Two-electron density-matrix bounds for doublet TiB, (7e, 10o)

The bond length is set to 1.84 Å. H is the Coulomb Hamiltonian of 7 electrons in the 10 natural orbitals of a ²A₁ CASSCF/def2-SVP solution, with 10 inner orbitals (6 a₁, 2 b₁, 2 b₂) kept full. This finite model is defined by its integrals in double precision, and its lower bounds say nothing about the continuum.

Orbitals (C2v labels; main atomic weights; outer means beyond the valence shells):
1 (a₁): σ; B 2s 83%, Ti 3d 8%
2 (b₁), 3 (b₂): π; Ti 3d 59%, B 2p 40%
4 (a₁): mixed σ; Ti 4s 77%, B 2p 10%
5 (b₁), 6 (b₂): π*; B 2p 58%, Ti 3d 40%
7 (a₁): σ; B 2p 63%, Ti 3d 22%
8 (a₁): σ*; Ti 3d 42%, B 2p 23%, non-valence 21%
9 (a₁), 10 (a₂): outer B dδ

The determinant Φ with occupations |2221000000⟩ and unpaired spins up lies at −872.6694 hartree. E is H's lowest doublet eigenvalue, in millihartree (mEh) from there, and −E will be called the correlation energy. How closely does each positivity condition bound E, and what does it forbid?

Energy bounds are rounded outwards (lower ones down, upper ones up). The gaps and percentages that follow come from the printed numbers, and are rounded down where marked ≥.

⟨H⟩ is linear in the one- and two-electron density matrices (the moments), so its minimum under conditions that every state obeys is a lower bound, here certified in interval arithmetic. The minimizing moments are called the optimum. With annihilators a, occupations n = a†a and their total N, ⟨B†B⟩ ≥ 0 for any linear combination B of monomials aa (D), a†a† (Q) or a†a (G). For aaa (T1) or a†aa (T2), the three-electron terms cancel in ⟨B†B + BB†⟩ ≥ 0. With S_z = S = 1/2, the sum rules are ⟨X(N↑ − 4)⟩ = ⟨X(N↓ − 3)⟩ = ⟨XS₊⟩ = 0 for X = 1 or a†a. They fix 6 ↑↑, 12 ↑↓ and 3 ↓↓ electron pairs, and 15, 42 and 21 hole pairs. The 1,968 distinct moments fill blocks of these sizes.
operators | A₁ | A₂ | B₁ | B₂
D, Q, ΔS_z = 0 | 34 | 18 | 24 | 24
D, Q, ΔS_z = ±1 | 12 | 9 | 12 | 12
G, ΔS_z = 0 | 68 | 36 | 48 | 48
G, ΔS_z = ±1 | 34 | 18 | 24 | 24
T1, ΔS_z = ±1/2 | 117 | 105 | 114 | 114
T1, ΔS_z = ±3/2 | 24 | 32 | 32 | 32
T2, ΔS_z = ±1/2 | 401 | 325 | 362 | 362
T2, ΔS_z = ±3/2 | 117 | 105 | 114 | 114

H couples Φ by V = 154 mEh to a function with occupations |2021200000⟩ that lies Δ = 403 above it, so those two alone reach about Δ/2 − √(V² + Δ²/4) = −52. Full CI (3,526 ²A₁ functions) gives a state Ψ with the leading weights |2221000000⟩ 0.808, |2021200000⟩ 0.038, |2201020000⟩ 0.038, |2111110000⟩ 0.038, |0221002000⟩ 0.011, |2001220000⟩ 0.0088 and occupations 1.921, 1.834, 1.834, 0.995, 0.165, 0.165, 0.062, 0.014, 0.005, 0.005. Another doublet lies only about 45 mEh higher, so an optimum may resemble a mixture of states more than Ψ. Ψ proves E ≤ −184.89 and is numerically exact, so a lower bound's gap to that is its own slack. Among cheaper upper bounds, CISD (154 functions) gives −158, CISDT (756 functions) gives −162 and CISDTQ (1,955 functions) gives −183.09, with excitations counted by orbital occupations.

In the ladder, Pauli caps each spin orbital at one electron. An eigenvalue is the least value of a condition's mean square over B with coefficients of norm 1, and the last column has those below −10⁻⁵ of the next two conditions, at each optimum.
conditions | E ≥ | gap | gap over −E | seconds | eigenvalues
D | −2477 | 2292.11 | 1240% | 11 | Q −2.5, G −6.2
D+Pauli | −2050 | 1865.11 | 1009% | 7.1 | Q −1.0, G −3.8
DQ | −1465 | 1280.11 | 692% | 9.3 | G −2.2, T1 −0.49
DG | −222.7 | 37.81 | 20% | 5.3 | Q −0.093, T1 −0.095
DQG | −217.0 | 32.11 | 17% | 10 | T1 −0.029, T2 −0.036
DQG+T1 | −208.3 | 23.41 | 13% | 23 | T2 −0.019
DQG+T2 | −188.86 | 3.97 | 2.1% | 98 | T1 −0.00016
DQG+T1+T2 | −188.86 | 3.97 | 2.1% | 110 | –

D alone lets orbital 1 [σ] hold 2.24 electrons, and Pauli closes 19% of the D gap.

The D+Pauli optimum violates Q, for example on orbitals 3 [π] and 6 [π*]. For B = a†₃↑a†₆↑, B†B = (1−n₃↑)(1−n₆↑) = 1 − n₃↑ − n₆↑ + n₃↑n₆↑ has the mean 0.008 in Ψ, but −0.450 in that optimum. In all, Q closes 31% of the D+Pauli gap. Imposing this inequality alone gains next to nothing. All of Q on these 2 orbitals gives E ≥ −2017, or 5.6% of the gain from Q.

The DQ optimum violates G, for example on orbitals 1 [σ], 4 [mixed σ] and 7 [σ]. Take B₁ = a†₄↑a₇↓ and B₂ = a†₄↑a₁↓.
rounded mean of | Ψ | DQ
B₁†B₁ = (1−n₄↑)n₇↓ = n₇↓ − n₄↑n₇↓ | 0.003 | −0.122
B₂†B₂ = n₁↓(1−n₄↑) = n₁↓ − n₁↓n₄↑ | 0.006 | −0.155
B₁†B₂ = (1 − n₄↑)a†₇↓a₁↓ | 0.000 | −0.596
The last column's −0.155 for B₂ is already impossible, and the cross term makes it worse. For B = B₁ + B₂, ⟨B†B⟩ = −0.122 − 0.155 − 2×0.596 = −1.469, against 0.009 in Ψ. In all, G closes 97% of the DQ gap. Imposing this 2×2 block alone gives E ≥ −1440, or 2.0% of the gain from G. All of G on these 3 orbitals gives E ≥ −1376, or 7.1% of that gain.

The DG optimum violates Q, for example on orbitals 2, 3 [π] and 5 [π*]. Take B₁ = a†₅↑a†₅↓, B₂ = a†₂↑a†₂↓ and B₃ = a†₃↑a†₃↓.
rounded mean of | Ψ | DG
B₁†B₁ = (1−n₅↑)(1−n₅↓) = 1 − n₅↑ − n₅↓ + n₅↑n₅↓ | 0.889 | 0.882
B₂†B₂ = (1−n₂↑)(1−n₂↓) = 1 − n₂↑ − n₂↓ + n₂↑n₂↓ | 0.054 | 0.051
B₃†B₃ = (1−n₃↑)(1−n₃↓) = 1 − n₃↑ − n₃↓ + n₃↑n₃↓ | 0.054 | 0.051
B₁†B₂ = a₅↓a₅↑a†₂↑a†₂↓ = a†₂↑a†₂↓a₅↓a₅↑ | −0.206 | −0.222
B₁†B₃ = a₅↓a₅↑a†₃↑a†₃↓ = a†₃↑a†₃↓a₅↓a₅↑ | −0.025 | −0.019
B₂†B₃ = a₂↓a₂↑a†₃↑a†₃↓ = a†₃↑a†₃↓a₂↓a₂↑ | 0.011 | −0.046
For B = B₁ + 3B₂ + 2B₃, the last column gives ⟨B†B⟩ = 0.882 + 9×0.051 + 4×0.051 − 6×0.222 − 4×0.019 − 12×0.046 = −0.415, against 0.387 in Ψ. In all, Q closes 15% of the DG gap. Imposing this 3×3 block alone gives E ≥ −222.4, or 5.3% of the gain from Q. All of Q on these 3 orbitals gives E ≥ −222.4, or 5.3% of that gain.

The DQG optimum violates T1, for example on orbitals 2, 3 [π] and 6 [π*]. For B = a₆↑a₃↓a₂↓ (braces are anticommutators), {B†, B} = n₂↓n₃↓n₆↑ + (1−n₂↓)(1−n₃↓)(1−n₆↑) = 1 − n₂↓ − n₃↓ − n₆↑ + n₂↓n₃↓ + n₂↓n₆↑ + n₃↓n₆↑ has the mean 0.014 in Ψ, but −0.012 in that optimum. In all, T1 closes 27% of the DQG gap. Imposing this inequality alone gains next to nothing. All of T1 on these 3 orbitals gives E ≥ −216.8, or 2.3% of the gain from T1.

The DQG optimum violates T2, for example on orbitals 2, 3 [π] and 5, 6 [π*]. Take B₁ = a†₂↑a₃↓a₃↑ and B₂ = a†₅↑a₆↑a₃↓.
rounded mean of | Ψ | DQG
{B₁†, B₁} = (1−n₂↑)n₃↑n₃↓ + n₂↑(1−n₃↑)(1−n₃↓) = n₂↑ − n₂↑n₃↑ − n₂↑n₃↓ + n₃↑n₃↓ | 0.091 | 0.128
{B₂†, B₂} = n₃↓(1−n₅↑)n₆↑ + (1−n₃↓)n₅↑(1−n₆↑) | 0.036 | 0.029
{B₁†, B₂} = −[n₃↓ + (1−n₃↓)]a†₃↑a†₅↑a₆↑a₂↑ = −a†₃↑a†₅↑a₆↑a₂↑ | 0.051 | 0.072
In the last column the cross term's size exceeds the Cauchy–Schwarz limit √(0.128×0.029) = 0.061. For B = B₁ − 2B₂, ⟨B†B + BB†⟩ = 0.128 + 4×0.029 − 4×0.072 = −0.044, against 0.031 in Ψ. In all, T2 closes 88% of the DQG gap. Imposing this 2×2 block alone gains next to nothing. All of T2 on these 4 orbitals gives E ≥ −215.9, or 3.9% of the gain from T2.

The DQG+T1 optimum violates T2, for example on orbitals 2, 3 [π] and 5, 6 [π*]. Take B₁ = a†₃↓a₆↑a₂↑ and B₂ = a†₆↓a₆↑a₅↑.
rounded mean of | Ψ | DQG+T1
{B₁†, B₁} = n₂↑(1−n₃↓)n₆↑ + (1−n₂↑)n₃↓(1−n₆↑) = n₃↓ − n₂↑n₃↓ + n₂↑n₆↑ − n₃↓n₆↑ | 0.0908 | 0.1254
{B₂†, B₂} = n₅↑n₆↑(1−n₆↓) + (1−n₅↑)(1−n₆↑)n₆↓ | 0.0144 | 0.0054
{B₁†, B₂} = [n₆↑ + (1−n₆↑)]a†₂↑a†₆↓a₅↑a₃↓ = a†₂↑a†₆↓a₅↑a₃↓ | −0.0264 | −0.0304
In the last column the cross term's size exceeds the Cauchy–Schwarz limit √(0.1254×0.0054) = 0.0260. For B = B₁ + 4B₂, ⟨B†B + BB†⟩ = 0.1254 + 16×0.0054 − 8×0.0304 = −0.0314, against 0.1100 in Ψ. In all, T2 closes 83% of the DQG+T1 gap. Imposing this 2×2 block alone gains next to nothing. All of T2 on these 4 orbitals gives E ≥ −208.0, or 1.5% of the gain from T2.

The optima's moments, here and above, are uncertified. In this selection, n with no arrow counts both spins, and S is an orbital's spin.
rounded mean of | Ψ | DQG+T1+T2 | DQG+T1 | DQG | DQ
n₁ | 1.921 | 1.914 | 1.907 | 1.887 | 1.051
n₂, n₃ | 1.834 | 1.822 | 1.766 | 1.743 | 1.006
n₄ | 0.995 | 0.996 | 1.012 | 1.018 | 0.861
n₅, n₆ | 0.165 | 0.174 | 0.188 | 0.195 | 0.804
n₇ | 0.062 | 0.072 | 0.137 | 0.180 | 0.898
n₈ | 0.014 | 0.015 | 0.020 | 0.025 | 0.565
n₉, n₁₀ | 0.005 | 0.005 | 0.008 | 0.007 | 0.002
a†₅↑a†₅↓a₂↓a₂↑ | −0.206 | −0.208 | −0.223 | −0.223 | −0.133
a†₇↑a†₇↓a₁↓a₁↑ | −0.112 | −0.115 | −0.125 | −0.145 | −0.180
a†₅↑a†₅↓a₁↓a₁↑ | −0.036 | −0.037 | −0.046 | −0.057 | 0.081
S₂·S₅ | −0.025 | −0.025 | −0.023 | −0.021 | 0.334
S₂·S₃ | −0.021 | −0.023 | −0.029 | −0.044 | 0.188

So −188.86 ≤ E ≤ −184.89. CISD provably holds at least 158/217.0 ≥ 72.8% of the correlation energy by DQG, and 158/188.86 ≥ 83.6% by DQG+T1+T2.